Critical couplings of two, three and many bosons with the attraction r·e^(−r) + r·e^(−3r)

In the 3D continuum (ħ = 1), N bosons have H = Σ pᵢ²/2 − gΣ v(rᵢⱼ), with v = r·e^(−r) + r·e^(−3r). Let g(N) be the infimum of the g at which H takes negative values. Bound g(3), and compare with g(2).

Final and intermediate bounds are rounded outwards (lower ones down, upper ones up), with the terms of ⟨v⟩ rounded down and the closing ranges of g inwards. Gaps come from the printed bounds.

1. Reduction to a pair. Since Σ pᵢ² ≥ Σ (pᵢ − pⱼ)²/N, H is at least 2/N of a sum of two-body Hamiltonians with coupling Ng/2. So g(N) ≥ 2g(2)/N. As v ≥ 0, by Birman and Schwinger 1/g(2) is the largest eigenvalue of the s-wave kernel K = √v(r)·min(r, r′)·√v(r′) on r > 0. No eigenvalue is negative, so the largest lies between tr K²/tr K and √(tr K²) ≤ tr K.

2. The trace. tr K = ∫rv dr = 2 + 2/27 = 56/27, so g(2) ≥ 0.4821 and g(3) ≥ 2·0.4821/3 = 0.3214.

3. The trace of the square. tr K² = 2∫vI dr, where I = ∫₀ʳ s²v ds = 164/27 − (6 + 6r + 3r² + r³)e^(−r) − (2/27 + 2r/9 + r²/3 + r³/3)e^(−3r). Collecting equal exponents, tr K² = 2(164/27 − 39/8 + 164/243 − 1181/1728 − 13/1944) = 6137/2592. So 0.6498 ≤ 1/√(tr K²) ≤ g(2) ≤ tr K/tr K² ≤ 0.8760, and g(3) ≥ 2·0.6498/3 = 0.4332.

4. Three bosons. In exp(−(1/8)(r₁₂ + r₁₃ + r₂₃)), integrating out the third particle gives r₁₂ the density (r²/56 + r³/224 + r⁴/2688)e^(−r/2), so ⟨v⟩ ≥ 0.021164 + 0.014109 + 0.003919 + 0.000713 + 0.000203 + 0.000024 = 0.040132. By parts, the kinetic energy for each pair is (1/8)⟨1/r⟩ = 5/224, and ⟨H⟩ < 0 once g⟨v⟩ exceeds it. So g(3) ≤ (5/224)/0.040132 ≤ 0.5563.

5. Many bosons. With all in e^(−r/3), r₁₂ has the density (r²/54 + r³/81 + 2r⁴/729)e^(−2r/3), so ⟨v⟩ ≥ 0.0144 + 0.02304 + 0.01536 + 0.000614 + 0.000447 + 0.000135 = 0.053996. The relative kinetic energy is (1/18)(N − 1), against gN(N − 1)⟨v⟩/2. So N·g(N) ≤ (1/9)/0.053996 ≤ 2.058, while step 1 gives N·g(N) ≥ 1.2996.

Result: 0.4332 ≤ g(3) ≤ 0.5563. Relative to the lower bound on g(2), 0.6498, the gaps are 36.1% (trace) and 18.9% (trace of the square). For 0.5563 < g < 0.6498, three bind and two don't. For 0.4116 < g < 0.4332, five have negative energy and three don't. Numerically g(2) ≈ 0.6604 (uncertified).

Second case. N bosons have H = Σ pᵢ²/2 − gΣ v(rᵢⱼ), with v = r·e^(−r) + 6r·e^(−3r).

1. Reduction to a pair. As in the last case.

2. The trace. tr K = ∫rv dr = 2 + 4/9 = 22/9, so g(2) ≥ 0.4090 and g(3) ≥ 2·0.4090/3 = 409/1500 ≥ 0.2726.

3. The trace of the square. tr K² = 2∫vI dr, where I = ∫₀ʳ s²v ds = 58/9 − (6 + 6r + 3r² + r³)e^(−r) − (4/9 + 4r/3 + 2r² + 2r³)e^(−3r). Collecting equal exponents, tr K² = 2(58/9 − 39/8 + 116/27 − 1181/288 − 13/54) = 439/144. So 0.5727 ≤ 1/√(tr K²) ≤ g(2) ≤ tr K/tr K² ≤ 0.8019, and g(3) ≥ 2·0.5727/3 = 0.3818.

4. Three bosons. In exp(−(1/6)(r₁₂ + r₁₃ + r₂₃)), integrating out the third particle gives r₁₂ the density (8r²/189 + 8r³/567 + 8r⁴/5103)e^(−2r/3), so ⟨v⟩ ≥ 0.032914 + 0.026331 + 0.008777 + 0.008430 + 0.003065 + 0.000464 = 0.079981. By parts, the kinetic energy for each pair is (1/6)⟨1/r⟩ = 5/126, and ⟨H⟩ < 0 once g⟨v⟩ exceeds it. So g(3) ≤ (5/126)/0.079981 ≤ 0.4962.

5. Many bosons. With all in e^(−3r/8), r₁₂ has the density (27r²/1024 + 81r³/4096 + 81r⁴/16384)e^(−3r/4), so ⟨v⟩ ≥ 0.016867 + 0.028916 + 0.020654 + 0.0048 + 0.00384 + 0.00128 = 0.076357. The relative kinetic energy is (9/128)(N − 1), against gN(N − 1)⟨v⟩/2. So N·g(N) ≤ (9/64)/0.076357 ≤ 1.842, while step 1 gives N·g(N) ≥ 1.1454.

Result: 0.3818 ≤ g(3) ≤ 0.4962. Relative to the lower bound on g(2), 0.5727, the gaps are 39.0% (trace) and 20.0% (trace of the square). For 0.4962 < g < 0.5727, three bind and two don't. For 0.3684 < g < 0.3818, five have negative energy and three don't. Numerically g(2) ≈ 0.5853 (uncertified).

Third case. N bosons have H = Σ pᵢ²/2 − gΣ v(rᵢⱼ), with v = r·e^(−r) + 27r·e^(−3r).

1. Reduction to a pair. As in the last case.

2. The trace. tr K = ∫rv dr = 2 + 2 = 4, so g(2) ≥ 0.25 and g(3) ≥ 2·0.25/3 = 1/6 ≥ 0.1666.

3. The trace of the square. tr K² = 2∫vI dr, where I = ∫₀ʳ s²v ds = 8 − (6 + 6r + 3r² + r³)e^(−r) − (2 + 6r + 9r² + 9r³)e^(−3r). Collecting equal exponents, tr K² = 2(8 − 39/8 + 24 − 1181/64 − 39/8) = 243/32. So 0.3628 ≤ 1/√(tr K²) ≤ g(2) ≤ tr K/tr K² ≤ 0.5268, and g(3) ≥ 2·0.3628/3 = 907/3750 ≥ 0.2418.

4. Three bosons. In exp(−0.2(r₁₂ + r₁₃ + r₂₃)), integrating out the third particle gives r₁₂ the density (64r²/875 + 128r³/4375 + 256r⁴/65625)e^(−0.8r), so ⟨v⟩ ≥ 0.04180 + 0.03716 + 0.01376 + 0.05682 + 0.02392 + 0.00419 = 0.17765. By parts, the kinetic energy for each pair is 0.2⟨1/r⟩ = 2/35, and ⟨H⟩ < 0 once g⟨v⟩ exceeds it. So g(3) ≤ (2/35)/0.17765 ≤ 0.3217.

5. Many bosons. With all in e^(−r/2), r₁₂ has the density (r²/16 + r³/16 + r⁴/48)e^(−r), so ⟨v⟩ ≥ 0.02343 + 0.04687 + 0.03906 + 0.03955 + 0.03955 + 0.01647 = 0.20493. The relative kinetic energy is (1/8)(N − 1), against gN(N − 1)⟨v⟩/2. So N·g(N) ≤ (1/4)/0.20493 ≤ 1.220, while step 1 gives N·g(N) ≥ 0.7256.

Result: 0.2418 ≤ g(3) ≤ 0.3217. Relative to the lower bound on g(2), 0.3628, the gaps are 42.8% (trace) and 22.0% (trace of the square). For 0.3217 < g < 0.3628, three bind and two don't. For 0.2034 < g < 0.2418, six have negative energy and three don't. Numerically g(2) ≈ 0.3733 (uncertified).

Fourth case. N bosons have H = Σ pᵢ²/2 − gΣ v(rᵢⱼ), with v = r·e^(−r) − r·e^(−3r).

1. Reduction to a pair. As in the last case.

2. The trace. tr K = ∫rv dr = 2 − 2/27 = 52/27, so g(2) ≥ 0.5192 and g(3) ≥ 2·0.5192/3 = 649/1875 ≥ 0.346.

3. The trace of the square. tr K² = 2∫vI dr, where I = ∫₀ʳ s²v ds = 160/27 − (6 + 6r + 3r² + r³)e^(−r) + (2/27 + 2r/9 + r²/3 + r³/3)e^(−3r). Collecting equal exponents, tr K² = 2(160/27 − 39/8 − 160/243 + 1181/1728 − 13/1944) = 5543/2592. So 0.6838 ≤ 1/√(tr K²) ≤ g(2) ≤ tr K/tr K² ≤ 0.9006, and g(3) ≥ 2·0.6838/3 = 3419/7500 ≥ 0.455.

4. Three bosons. In exp(−(1/8)(r₁₂ + r₁₃ + r₂₃)), integrating out the third particle gives r₁₂ the density (r²/56 + r³/224 + r⁴/2688)e^(−r/2), so ⟨v⟩ ≥ 0.021164 + 0.014109 + 0.003919 − 0.000714 − 0.000204 − 0.000025 = 0.038249. By parts, the kinetic energy for each pair is (1/8)⟨1/r⟩ = 5/224, and ⟨H⟩ < 0 once g⟨v⟩ exceeds it. So g(3) ≤ (5/224)/0.038249 ≤ 0.584.

5. Many bosons. With all in e^(−r/3), r₁₂ has the density (r²/54 + r³/81 + 2r⁴/729)e^(−2r/3), so ⟨v⟩ ≥ 0.0144 + 0.02304 + 0.01536 − 0.000615 − 0.000448 − 0.000136 = 0.051601. The relative kinetic energy is (1/18)(N − 1), against gN(N − 1)⟨v⟩/2. So N·g(N) ≤ (1/9)/0.051601 ≤ 2.154, while step 1 gives N·g(N) ≥ 1.3676.

Result: 0.455 ≤ g(3) ≤ 0.584. Relative to the lower bound on g(2), 0.6838, the gaps are 34.8% (trace) and 18.9% (trace of the square). For 0.584 < g < 0.6838, three bind and two don't. For 0.431 < g < 0.455, five have negative energy and three don't. Numerically g(2) ≈ 0.6933 (uncertified).